Order of two Bloch levels at Γ in a tetragonal lattice with space group P4/mmm

A particle in the infinite continuum has H = −∇² + V, with

V = 0.3 C₁ − 0.2 C₂
C₁ = cos z
C₂ = cos x cos z + cos y cos z

The coordinates are the phases bᵢ·r of the cell's reciprocal basis, so ∇² = ∂x² + ∂y² + 0.75∂z², with energies in units of ħ²b₁²/2m. Reciprocal vectors G = (h, j, l) have integer entries, and |G|² = h² + j² + 0.75l².

At Bloch vector k = (0, 0, 0), sector A is even under (x, y, z) → (−x, y, z) and (x, y, −z), and odd under (y, x, z). Sector B is even under (x, −y, z) and (x, y, −z), and odd under (−x, y, z). Bound their lowest levels, E_A and E_B, and Δ = E_B − E_A.

Bounds are rounded outwards (lower ones down, upper ones up). Percentages and bounds on Δ come from the printed numbers.

Term by term, V ≥ v = −(0.3×1 + 0.2×2) = −0.7.

Sector A has symmetrized waves of kinetic energy 1, 1.75, 4, …, of which six are needed.

function | kinetic energy t | mean square
f₁ = cos x − cos y | 1 | 1
f₂ = cos x cos z − cos y cos z | 1.75 | 1/2
f₃ = cos 2x − cos 2y | 4 | 1
f₄ = cos x cos 2z − cos y cos 2z | 4 | 1/2
f₅ = cos 2x cos z − cos 2y cos z | 4.75 | 1/2
f₆ = cos 2x cos 2z − cos 2y cos 2z | 7 | 1/2

C₁f₁ = f₂
C₂f₁ = (1/2) f₅
Vf₁ = 0.3 f₂ − 0.1 f₅
C₁f₂ = (1/2) f₁ + (1/2) f₄
C₂f₂ = (1/4) f₃ + (1/4) f₆
Vf₂ = 0.15 f₁ − 0.05 f₃ + 0.15 f₄ − 0.05 f₆

So f₁ has energy θ = 1, and squared couplings (after normalization) w₂ = 0.3²/2 = 0.045 and w₅ = 0.1²/2 = 0.005. Orthogonal to f₁ and f₂, H ≥ t + v ≥ 4 − 0.7 = 3.3. So E = 0.941 is a lower bound if the Schur complement of H − E on f₁ and f₂ is nonnegative. Each other function lowers that by at most the product of its couplings over t + v − E, which leaves [[a, b], [b, c]], with
a = 0.059 − 0.005/3.109 ≥ 0.0573
c = 0.4045 − 0.01375/2.359 − 0.00125/5.359 ≥ 0.3984
b = 0.15
As a > 0 and ac ≥ b², E_A ≥ 0.941. From above, f₁ + u f₂ has energy (1 + 0.3 u + 0.875 u²)/(1 + 0.5 u²), and u = −0.37 gives E_A ≤ 0.945.

Sector B starts at t = 1, 1.75, 2, …, of which nine are needed.

function | t | mean square
g₁ = sin x | 1 | 1/2
g₂ = sin x cos z | 1.75 | 1/4
g₃ = sin x cos y | 2 | 1/4
g₄ = sin x cos y cos z | 2.75 | 1/8
g₅ = sin 2x | 4 | 1/2
g₆ = sin x cos 2z | 4 | 1/4
g₇ = sin 2x cos z | 4.75 | 1/4
g₈ = sin x cos y cos 2z | 5 | 1/8
g₉ = sin 2x cos 2z | 7 | 1/4

C₁g₁ = g₂
C₂g₁ = g₄ + (1/2) g₇
Vg₁ = 0.3 g₂ − 0.2 g₄ − 0.1 g₇
C₁g₂ = (1/2) g₁ + (1/2) g₆
C₂g₂ = (1/2) g₃ + (1/4) g₅ + (1/2) g₈ + (1/4) g₉
Vg₂ = 0.15 g₁ − 0.1 g₃ − 0.05 g₅ + 0.15 g₆ − 0.1 g₈ − 0.05 g₉

Here θ = 1, and w₂ = 0.3²/2 = 0.045, w₄ = 0.2²/4 = 0.01 and w₇ = 0.1²/2 = 0.005. Keeping g₁ and g₂, with E = 0.931 below 2 − 0.7:
a = 0.069 − 0.01/1.119 − 0.005/3.119 ≥ 0.0584
c = 0.4095 − 0.005/0.369 − 0.01375/2.369 − 0.0025/3.369 − 0.00125/5.369 ≥ 0.3891
b = 0.15
As a > 0 and ac ≥ b², E_B ≥ 0.931. From above, g₁ + u g₂ has energy (1 + 0.3 u + 0.875 u²)/(1 + 0.5 u²), and u = −0.37 gives E_B ≤ 0.945.

So far −0.014 ≤ Δ ≤ 0.004, which leaves the order open. Now let P project on a sector's n functions of least kinetic energy, listed above or not. Ritz's upper bound ignores the rest. Schur's lower bound keeps the couplings to them, but lowers V to −0.7 among them. Aronszajn's lowers W = V + 0.7 ≥ 0 to WP(PWP)⁻¹PW, and also bounds the second level, which Temple's inequality needs.

sector | n | Ritz (upper) | Schur | Aronszajn | Temple | (upper − best lower)/splitting | time
A | 1 | 1.00 | 0.81 | 0.83 | 0.81 | 2508% | 5 ms
A | 4 | 0.9436 | 0.9419 | 0.9419 | 0.9375 | 25% | 5 ms
A | 9 | 0.94222670 | 0.94222591 | 0.94222591 | 0.94221969 | 0.012% | 5 ms
A | 20 | 0.94222597 | 0.94222596 | 0.94222596 | 0.94222594 | 0.00015% | 6 ms
B | 1 | 1.00 | 0.80 | 0.83 | 0.77 | 2508% | 5 ms
B | 3 | 0.944 | 0.931 | 0.932 | 0.921 | 177% | 5 ms
B | 7 | 0.93570 | 0.93540 | 0.93540 | 0.93436 | 4.4% | 5 ms
B | 17 | 0.9354484 | 0.9354471 | 0.9354471 | 0.9354369 | 0.019% | 6 ms
B | 38 | 0.93544725 | 0.93544724 | 0.93544724 | 0.93544721 | 0.00015% | 7 ms

Hence −0.00677873 ≤ Δ ≤ −0.00677871, and B is lower. Among all the levels at this k (uncertified), E_A is band 6 and E_B is shared by bands 4 and 5.

First-order perturbation theory gives Δ = 0, missing the splitting. Second order gives 1 − 0.045/0.75 − 0.005/3.75 ≈ 0.938667 for A, which is provably too low, by about 53% of |Δ|. For B it gives 1 − 0.045/0.75 − 0.01/1.75 − 0.005/3.75 ≈ 0.932952, which is provably too low, by about 37% of |Δ|.

Against E_B ≈ 0.9354472, at n = 7 the Ritz value, 0.9356925, is 0.0002453 too high and the Schur bound, 0.9354035, is 0.0000437 too low. The omitted part of the state has mean kinetic energy 5.3 and mean potential −0.07 (uncertified), where the bound assumes −0.7. Giving every omitted function the least of their kinetic energies, 5, makes the Schur bound 0.9353699, which multiplies its error by 1.8.